Bound states of a waveguide junction with four leads

· · · · · · · ↑ · ·
· · A · · B C D · ·
← E F G · · H · · ↑
· I J K L M N O P Q
· · R S T · · · U ·
· · ↓ · · · · · · ·

A to U are unit squares. Each arrow continues its row or column to infinity. With hard walls, bound the eigenvalues λₙ of −∇² below the continuum.

Bounds are rounded outwards (lower ones down, upper ones up). Gaps and binding energies come from the printed numbers.

The leads are 1 wide, so the continuum's edge is π² = 9.869604. Cutting off the leads and separating these pieces, with Neumann conditions on all sides that aren't entirely wall, can only lower any level that lies below the edge:

piece | size | hard on | levels/π²
A | 1×1 | left, right, top | too high: 1 + (1/2)² = 5/4
B | 1×1 | left, bottom, top | too high: (1/2)² + 1 = 5/4
CHN, GKS | 1×3 | bottom, top | 0 + (1/3)² = 1/9; 0 + (2/3)² = 4/9; too high: 0 + 1 = 1
D, Q | 1×1 | right, bottom | (1/2)² + (1/2)² = 1/2; too high: (1/2)² + (3/2)² = 5/2
EI, LT, PU | 1×2 | bottom, top | 0 + (1/2)² = 1/4; too high: 0 + 1 = 1
FJR | 1×3 | no side | 0 + 0 = 0; 0 + (1/3)² = 1/9; 0 + (2/3)² = 4/9; too high: 0 + 1 = 1
M, O | 1×1 | bottom, top | too high: 0 + 1 = 1

With twelve values below 1, at most twelve levels lie there. Hard walls around EFIJ (2×2, with 1/2) and KLST (2×2, with 1/2) prove at least two.

Cut each lead off. A hard wall at the cut raises the levels. A Robin wall with the coefficient κ = √(t − ε), where t is that lead's threshold, can only lower any level that lies below the energy ε. With ε at the edge, finite elements (Lehmann–Goerisch from below, Ritz from above) bracket the count:

lead kept, in widths | Robin levels ≥ | hard levels ≤ | count | time
0 | 2.133, 3.915, 5.919, 6.258, 7.096, 7.188, 8.079, 8.759, 9.392, 10.18 | 2.228, 4.125, 6.503, 6.851, 7.640, 8.114, 8.570, 9.292, 10.44 | 8 to 9 | 1.2 s
1/2 | 2.184, 4.030, 6.192, 6.536, 7.423, 7.629, 8.226, 8.921, 9.529, 10.13 | 2.190, 4.047, 6.270, 6.620, 7.513, 7.805, 8.352, 9.093, 9.966 | 8 to 9 | 1.5 s
3/2 | 2.186, 4.038, 6.229, 6.575, 7.467, 7.710, 8.278, 8.982, 9.598, 10.01 | 2.187, 4.039, 6.232, 6.579, 7.473, 7.721, 8.290, 9.010, 9.729, 10.51 | 9 | 1.3 s

Putting ε at each level gives the lower bounds below, and trial tails that decay at the rate κ give the upper ones. Binding is the edge minus the upper bound.

n | κ | lower | upper | binding/edge | gap/binding
1 | 2.771 | 2.18673 | 2.18676 | 77.8% | 0.00039%
2 | 2.414 | 4.03872 | 4.03874 | 59.1% | 0.00034%
3 | 1.907 | 6.23032 | 6.23042 | 36.9% | 0.0027%
4 | 1.814 | 6.57716 | 6.57729 | 33.4% | 0.0039%
5 | 1.548 | 7.46999 | 7.47022 | 24.3% | 0.0096%
6 | 1.467 | 7.71551 | 7.71580 | 21.8% | 0.013%
7 | 1.258 | 8.28374 | 8.28434 | 16.1% | 0.038%
8 | 0.9344 | 8.99610 | 8.99623 | 8.85% | 0.015%
9 | 0.4712 | 9.64724 | 9.64742 | 2.25% | 0.081%

So exactly nine levels lie below the edge. The maps give the trial probabilities in percent (uncertified), with the sign of ψ, or ± where both signs matter.

n = 1, with under 1% in the leads:
 · <1  ·  · <1 <1 <1  ·  ·
 3 14  6  ·  · <1  ·  ·  ·
 4 27 25  3 <1 <1 <1 <1 <1
 ·  6 10  2  ·  ·  · <1  ·

n = 2, with 1% in the leads:
  ·  +1   ·   ·  <1  <1  <1   ·   ·
+11 +19  +1   ·   ·  <1   ·   ·   ·
 +8  +9 −13 −10  <1  <1  <1  <1  <1
  ·  −2 −16  −9   ·   ·   ·  <1   ·

n = 3, with 2% in the leads:
  ·  −1   ·   ·  <1  <1  <1   ·   ·
 −3  −7  −2   ·   ·  <1   ·   ·   ·
 <1 +14  ±7 −19  −1  <1  <1  <1  <1
  · +25  ±8 −11   ·   ·   ·  <1   ·

n = 4, with 2% in the leads:
  ·  <1   ·   ·  <1  <1  <1   ·   ·
−18 ±10 +19   ·   ·  <1   ·   ·   ·
−15  ±7 +13  −3  <1  <1  <1  <1  <1
  ·  −3  −5  −5   ·   ·   ·  <1   ·

n = 5, with 2% in the leads:
  ·  <1   ·   ·  +3 +28  +9   ·   ·
 <1  <1  <1   ·   · +16   ·   ·   ·
 <1  <1  <1  <1  +3 +19  +6  +9  +3
  ·  <1  <1  <1   ·   ·   ·  +2   ·

n = 6, with 4% in the leads:
  ·  <1   ·   ·  −2 −14  −5   ·   ·
 <1  <1  <1   ·   ·  −3   ·   ·   ·
 <1  <1  <1  <1  <1  <1  +6 +42 +16
  ·  <1  <1  <1   ·   ·   ·  +8   ·

n = 7, with 3% in the leads:
  ·  <1   ·   ·  −2 −13  −8   ·   ·
 <1  <1  <1   ·   ·  ±7   ·   ·   ·
 <1  <1  <1  +1  +9 +42  +5  −5  −4
  ·  <1  <1  <1   ·   ·   ·  −1   ·

n = 8, with 6% in the leads:
  ·  +8   ·   ·  <1  <1  <1   ·   ·
 ±2 +28  ±2   ·   ·  <1   ·   ·   ·
 −8 −13  −7  −2  <1  <1  <1  <1  <1
  · +12 +11  +1   ·   ·   ·  <1   ·

n = 9, with 26% in the leads:
  ·  <1   ·   ·  <1  <1  <1   ·   ·
+18  −3  +2   ·   ·  <1   ·   ·   ·
 ±2 −11 +11 −11  −4  +1  +1  <1  <1
  ·  −2  +3  −5   ·   ·   ·  <1   ·